Ground state of 26 particles with the image-screened repulsion 1/r − 1/√(r² + 1) in a 2D harmonic trap

26 identical classical particles move in 2 dimensions, each with the energy U = ρ²/2 at distance ρ from the centre. Each of the 325 pairs adds v = 1/r − 1/√(r² + 1), with r the straight-line distance. Enclose the lowest energy E₀ over all configurations.

Bounds are rounded outwards (lower ones down, upper ones up). Gaps come from the printed bounds, and shares of the gap are rounded so that they add up.

The tangent in r² at r = 1.97 gives v ≥ 0.12883 − 0.019031r² (rounded outwards). As Σ_pairs r² ≤ 26 Σρ², each particle is left with U − 0.494806ρ² ≥ 0, and E₀ ≥ 41.8. A regular 26-gon at ρ = 1.92 has the distances 0.463, 0.919, 1.362, 1.785, 2.181, 2.546, 2.874, 3.16, 3.4, 3.59, 3.728, 3.812, 3.84. Unrounded, they give v = 1.253, 0.3519, 0.1425, 0.07152, 0.04170, 0.02718, 0.01932, 0.01474, 0.01195, 0.01021, 0.009156, 0.008586, 0.008405, with U = 1.8432, so E₀ ≤ 99.1.

The best of 600 numerical descents (one mirror line), with its particles grouped by ρ, and with distances and energies from the unrounded positions:
particles | ρ | azimuths φ (°) | nearest r | ΣU | Σv within
4 | 0.54 to 0.56 | 27 116 207 299 | 0.78 | 0.6100 | 2.4384
9 | 1.22 to 1.37 | 27 68 108 149 187 227 266 307 346 | 0.8 to 0.88 | 7.5320 | 4.7742
13 | 2.07 to 2.22 | 0 27 55 82 110 137 165 194 221 249 277 305 332 | 0.86 to 0.97 | 29.4402 | 4.9277
Pairs between rows add 7.3312 (1 with 2), 2.6208 (1 with 3), 10.4323 (2 with 3). The total, verified and rounded up, gives E₀ ≤ 70.107.

Let K(x, x′) = Σ_m K_m(ρ, ρ′) cos m(φ − φ′). If each K_m is a positive semidefinite form in a few functions of ρ, then Σ_ij K, with i = j included, is a sum of squares. Subtracting it and sharing the one-body terms among the pairs gives E₀ ≥ 325 min [v − 2K(x, x′) + W(x) + W(x′)] with W = [U − K(x, x)]/25. With functions adapted to the trial configuration above, a semidefinite program picks K at sampled positions, and the minimum is then bounded rigorously on small cells, and far out by the growth of U. Its dual, the relaxed optimum, is a pair distribution that no configuration need have. The table gives its (uncertified) particle count and mean ρ in zones cut midway between the rows above. Gaps are relative to 26a|v′(a)| = 22.0, with a = 0.857 the median nearest distance.
functions for m = 0, 1, … | relaxed optimum | lower bound | gap | seconds
4 2 2 1 1 | 3.84 at 0.52, 15.13 at 1.41, 7.03 at 2.06 | 59.1 | 50% | 4.2
5 3 2 2 2 1 1 1 | 7.47 at 0.74, 5.79 at 1.52, 12.74 at 1.96 | 63.95 | 28% | 4.4
6 5 4 4 3 3 2 2 1 1 1 1 | 2.62 at 0.42, 9.21 at 1.15, 14.17 at 2.05 | 69.129 | 4.4% | 6.4
8 7 6 6 5 5 4 4 3 3 3 2 2 2 1 1 1 | 3.89 at 0.55, 9.06 at 1.29, 13.05 at 2.12 | 69.943 | 0.75% | 13
11 9 9 8 8 7 7 6 6 5 5 5 4 4 3 3 3 2 2 2 1 1 1 | 3.8 at 0.54, 9.22 at 1.29, 12.98 at 2.12 | 70.007 | 0.45% | 29

A harmonic costs nothing on a thin ring where its own sum vanishes. On the trial's largest row, the unrounded angles give Σ_ij cos m(φ − φ′) = 0.003, 0.0001, 7×10⁻⁵, 0.02, 0.01, 0.0004, 0.0009, 0.03, 0.08, 0.0001, 0.01, 0.36, 167.67, 0.52 for m = 1 to 14. Of the best kernel's gap of 0.100 (with shares from unrounded values), 21% is the trial's Σ_ij K, led by m = 4 (7%), m = 9 (4%) and m = 13 (4%). Passing from sampled positions to whole cells loses 54%, and the rest is pairs above the minimum.

The number n of particles with ρ < 0.875 is 4 in the trial and 3.8 in the best kernel's relaxed optimum. Once n is fixed, pairs with two, one or no particles there can have separate minima. For n = 4 a new kernel gives 6 × 0.217444 + 88 × 0.215577 + 231 × 0.21532 ≥ 70.014. One more kernel is made for n = 0 to 3 together and one for n = 5 to 26 together (110 s in all), and each n takes the best bound from any kernel, the earlier ones included:
n | E, at least
0 to 1 | 70.137
2 | 70.090
3 | 70.036
4 | 70.014
5 | 70.055
6 | 70.116
7 to 26 | 70.176
Bounds above 70.107 rule out all but n = 2 to 5 for a ground state. In all, 70.014 ≤ E₀ ≤ 70.107, a gap of 0.42% against the tangent's 129%.